Two qubits with antisymmetric exchange, and two modes with transverse and quadrature coupling

With Pauli matrices X, Y, Z and untruncated oscillators a and b, in units of a's quantum,
H = −0.25(X₁Z₂ − Z₁X₂) + a†a + 0.5b†b + 0.5X₁(a + a†) + [0.6i(Y₁ + Y₂)b† + h.c.].
Bound the ground energy E from below, by sums of squares and by constraints on the ground state's moments.

Bounds are rounded outwards (lower ones down, upper ones up). Gaps and percentages come from the printed numbers, unless stated otherwise.

H is real and commutes with X₁Z₂(−1)^(b†b) and Y₁Y₂(−1)^(a†a). A Ritz state with up to 25 quanta gives E ≤ −2.9198852, which is S ≈ 2.42 below the uncoupled level at −0.500. Dropping the squares A†A with A = 0.5X₁ + a and 0.5A†A with A = 1.2i(Y₁ + Y₂) + b leaves −1.69 − 0.25(X₁Z₂ − Z₁X₂) − 1.44Y₁Y₂, so E ≥ −3.1300, a gap of 0.087 S.

Any other squares A†A may be dropped too, if what remains acts on the qubits alone. Letting A combine a, a†, b, b† and qubit operators of the same symmetry gives −2.9535, closing 84% of that gap. Further terms in A, the best pair first, with the runners-up in brackets:
Z₁b and Z₁b†: −2.9287, 96% closed (in their place, the pair with Z₁a would reach about −2.9287 and that with iX₁Y₂b −2.9300).
iX₁Y₂b and iX₁Y₂b†: −2.9210, 99% closed (in their place, the pair with Z₁X₂a would reach about −2.9259 and that with iY₁Z₂b −2.9261).

Pruned and rounded, such a certificate is H = R + Σ Qᵢⱼvᵢ†vⱼ, with Q positive semidefinite and given by its lower triangle:
v = (X₁, iZ₁Y₂, a, a†, Z₁b, Z₁b†),
Q = [1.343; 0.125, 1.31; 0.298, −0.019, 0.965; 0.202, −0.019, 0, 0.035; 0.568, 0.61, 0.002, 0.075, 0.493; −0.032, 0.01, −0.075, −0.002, 0, 0.007].
v = (iY₂),
Q = [0.001].
Expanding reproduces H's terms with oscillators, here up to adjoints:
X₁a: 0.298 + 0.202 = 0.5
iY₁b: −0.568 − 0.032 = −0.6
iY₂b: −0.61 + 0.01 = −0.6
a†a: 0.965 + 0.035 = 1
b†b: 0.493 + 0.007 = 0.5
iZ₁Y₂a: 0.019 − 0.019 = 0
Z₁ab: −0.075 + 0.075 = 0
Z₁b†a: 0.002 − 0.002 = 0
What remains is R = −2.696 − 0.25(X₁Z₂ + Y₁Y₂ − Z₁X₂), whose lowest eigenvalue gives E ≥ −2.946. This short version closes 88% of the first gap.

Allowing every A that is linear in the oscillators is the same as minimizing ⟨H⟩ over moments of degree 2 with all ⟨A†A⟩ ≥ 0, and gives −2.92010. An eigenstate also has ⟨[H, O]⟩ = 0, which that optimum violates. Of the most violated cases, these four gain most, with shares from unrounded bounds:
[H, iY₁b] = 0.6 + 0.6Y₁Y₂ − 0.5iY₁b + 0.5(X₁X₂b + Z₁Z₂b) − Z₁ab − Z₁a†b has the mean 0.0010. Imposed alone, it closes under 1% of what is left.
[H, X₁a] = −0.5 − X₁a + 0.5iY₁X₂a − 1.2(Z₁ab − Z₁b†a) has the mean 0.0024. Imposed alone, it closes under 1% of what is left.
[H, iY₂b] = 0.6 + 0.6Y₁Y₂ − 0.5iY₂b − 0.5(X₁X₂b + Z₁Z₂b) has the mean −5.9e-4. Imposed alone, it closes under 1% of what is left.
[H, iZ₁Y₂a] = 0.5Y₁Y₂ − 0.5Z₂a − iZ₁Y₂a + Y₁Y₂a² + Y₁Y₂a†a + 1.2i(X₁Y₂ab − X₁Y₂b†a) has the mean −0.0020. Imposed alone, it closes under 1% of what is left.
A ground state has ⟨O†[H, O]⟩ ≥ 0 as well, since O cannot lower its energy. The cases that limit the fourth moments are
O = a²: ⟨X₁a†²a + 2a†²a²⟩ ≤ 0.
O = ab: ⟨0.6i(Y₁a†b†a + Y₂a†b†a) + 0.5X₁a†b†b + 1.5a†b†ab⟩ ≤ 0.
O = b²: ⟨1.2i(Y₁b†²b + Y₂b†²b) + b†²b²⟩ ≤ 0.

In the table O runs over the products whose commutator fits the degree, and ⟨Oᵢ†[H, Oⱼ]⟩ is a positive matrix.
constraints | moments | lower bound | gap/S | time
degree 2: squares | 35 | −2.92010 | 8.9e-5 | 10 ms
and [H, O] | 35 | −2.92007 | 7.6e-5 | 20 ms
and O†[H, O] | 35 | −2.92007 | 7.6e-5 | 40 ms
degree 4: squares alone | 151 | −2.92010 | 8.9e-5 | 0.1 s
and O†[H, O] for O = a², ab, b² | 151 | −2.919920 | 1.4e-5 | 0.1 s
and [H, O] | 151 | −2.919908 | 9.4e-6 | 0.1 s
and O†[H, O] | 151 | −2.9198875 | 9.5e-7 | 0.2 s
Squares of degree 4 alone gain nothing, as their quartic terms cannot cancel. The solver's residuals are bounded with the ground state's ‖aᵏψ‖ ≤ 0.5ᵏ and ‖bᵏψ‖ ≤ 2.4ᵏ, which follow from taking those powers for O. Maximizing ⟨H⟩ under the last row's constraints gives E ≤ −2.9198794 with no trial state.

With ⟨H⟩ held below the Ritz bound, the sixth row encloses these moments of the equal mixture of ground states:
moment | first row's optimum (uncertified) | proved
⟨X₁Z₂⟩ | 0.005 | [0.001, 0.003]
⟨Z₁X₂⟩ | 0.002 | [−0.0006, 0.0004]
⟨X₁a⟩ | −0.083 | [−0.0831, −0.0829]
⟨iY₁b⟩ | 2.355 | [2.3547, 2.3552]
⟨iY₂b⟩ | 2.383 | [2.3835, 2.3840]
⟨a²⟩ | 0.042 | [0.0414, 0.0416]
⟨a†a⟩ | 0.008 | [0.0083, 0.0085]
⟨b†b⟩ | 5.682 | [5.682, 5.685]